Seven quantum particles joined as a network of 10 bonds: bounds from springs

Seven distinguishable particles of mass 1, except that number 3 has mass 10, move in the two-dimensional continuum at zero total momentum. They are bonded along 12, 15, 16, 17, 23, 34, 37, 45, 47, 56, and H = Σpᵢ²/2mᵢ + Σ_bonds v(r), with ħ = 1. Bound the ground-state energy E for v = ln r and v = r⁴.

Bounds are rounded outwards (lower ones down, upper ones up), and the constants in their formulas in the safe direction. Percentages come from the printed numbers.

If the kinetic energy is at least Σap², with each p conjugate to its bond, then E is at least the sum of the lowest levels e(a) of ap² + v. The naive split divides each particle's 1/2m equally among its bonds. Any springs kr²/2 on the bonds give a split that wastes nothing: if their ground state has ⟨r²⟩ = D on a bond, then a = kD²/2 and p = Σₗ⟨rₗ·r⟩pₗ/⟨r²⟩ (optimized Hall–Post). In the tables D, a and e are rounded down in turn, and sums count each bond of a row. For k = 1 the normal modes' z = ω² solve 10z⁶ − 173z⁵ + 1168z⁴ − 3901z³ + 6692z² − 5427z + 1504 = 0, and are 0.542, 1.82, 2.08, 3.23, 4.12, 5.51, so Σω = ΣD ≈ 9.70.
bonds | naive a | D | a
12 | 1/8 + 1/4 = 3/8 | 1.10625 | 0.61189
15 | 1/8 + 1/6 = 7/24 | 0.98834 | 0.48840
16 | 1/8 + 1/4 = 3/8 | 1.07718 | 0.58015
17 | 1/8 + 1/6 = 7/24 | 1.02616 | 0.52650
23 | 1/4 + 1/60 = 4/15 | 0.83712 | 0.35038
34 | 1/60 + 1/6 = 11/60 | 0.73476 | 0.26993
37 | 1/60 + 1/6 = 11/60 | 0.72520 | 0.26295
45 | 1/6 + 1/6 = 1/3 | 1.07992 | 0.58311
47 | 1/6 + 1/6 = 1/3 | 1.02336 | 0.52363
56 | 1/6 + 1/4 = 5/12 | 1.10301 | 0.60831

For v = ln r, scaling gives e(a) ≥ 0.526508 + (ln a)/2. The best springs obey k ∝ 1/D, solved by iteration (0.06 s) and rounded.
bond | naive e | e at k = 1 | tuned k | D | a | e
12 | 0.0360 | 0.2809 | 0.56 | 1.4053 | 0.5529 | 0.2302
15 | −0.0896 | 0.1681 | 0.61 | 1.2854 | 0.5039 | 0.1838
16 | 0.0360 | 0.2542 | 0.54 | 1.4507 | 0.5682 | 0.2438
17 | −0.0896 | 0.2057 | 0.62 | 1.2696 | 0.4996 | 0.1795
23 | −0.1344 | 0.0021 | 0.81 | 0.9742 | 0.3843 | 0.0483
34 | −0.3218 | −0.1283 | 0.98 | 0.8039 | 0.3166 | −0.0486
37 | −0.3218 | −0.1414 | 1 | 0.7881 | 0.3105 | −0.0583
45 | −0.0228 | 0.2568 | 0.57 | 1.3784 | 0.5414 | 0.2197
47 | −0.0228 | 0.2030 | 0.66 | 1.1950 | 0.4712 | 0.1502
56 | 0.0887 | 0.2779 | 0.53 | 1.4928 | 0.5905 | 0.2631
Summing over bonds gives E ≥ −0.8421 (naive), 1.3790 (k = 1) and 1.4117 (tuned k). Parabolas α + 1.61 kr²/2 that touch v lie above it, so envelope theory gives Σα + Σω ≤ −5.3752 + 7.8727 × √1.61, and E ≤ 4.6142. A Gaussian with variances sD has ⟨H⟩ ≤ 1.9682/s + 5 ln s + 1.3896, so E ≤ 1.7281 at s = 0.394. Write it as exp(−ρ²/4s). Any function of this hyperradius ρ sees at most −0.65607∇² + 10 ln ρ − 10.606 in 12 dimensions, the operator that reproduces those terms, so E ≤ 1.6608.
Thus 1.4117 ≤ E ≤ 1.6608. Relative to ⟨T⟩ = 5, the three splits fall short by 50%, 5.6% and 5.0%, and the envelope misses by 59%. Tuning the springs closes 12% of the gap left at k = 1.

For v = r⁴, scaling gives e(a) ≥ 2.34482 a^(2/3). The best springs obey k ∝ D, solved by iteration (0.06 s) and rounded.
bond | naive e | e at k = 1 | tuned k | D | a | e
12 | 1.219 | 1.6900 | 1 | 1.13832 | 0.64788 | 1.7556
15 | 1.031 | 1.4542 | 0.9 | 1.02416 | 0.47200 | 1.4214
16 | 1.219 | 1.6310 | 0.97 | 1.09807 | 0.58479 | 1.6397
17 | 1.031 | 1.5288 | 0.94 | 1.07335 | 0.54147 | 1.5577
23 | 0.971 | 1.1653 | 0.8 | 0.90844 | 0.33010 | 1.1199
34 | 0.756 | 0.9793 | 0.72 | 0.81943 | 0.24172 | 0.9098
37 | 0.756 | 0.9624 | 0.71 | 0.81162 | 0.23384 | 0.8899
45 | 1.127 | 1.6366 | 0.98 | 1.11260 | 0.60656 | 1.6801
47 | 1.127 | 1.5233 | 0.95 | 1.08551 | 0.55970 | 1.5925
56 | 1.308 | 1.6834 | 0.98 | 1.12198 | 0.61683 | 1.6991
Summing over bonds gives E ≥ 10.545 (naive), 14.2543 (k = 1) and 14.2657 (tuned k). Parabolas α + 2.75 kr²/2 that touch v lie below it, so envelope theory gives Σα + Σω ≥ −3.839 + 9.248 × √2.75, and E ≥ 11.497. A Gaussian with variances sD has ⟨H⟩ ≤ 2.3121/s + 84.266 s², so E ≤ 14.488 at s = 0.239. Functions of its hyperradius see at most −0.77070∇² + 0.50159 ρ⁴ in 12 dimensions, so E ≤ 14.420.
Thus 14.2657 ≤ E ≤ 14.420. Relative to the best upper bound, the three splits fall short by 27%, 1.1% and 1.1%, and the envelope misses by 20%. Tuning the springs closes 7% of the gap left at k = 1.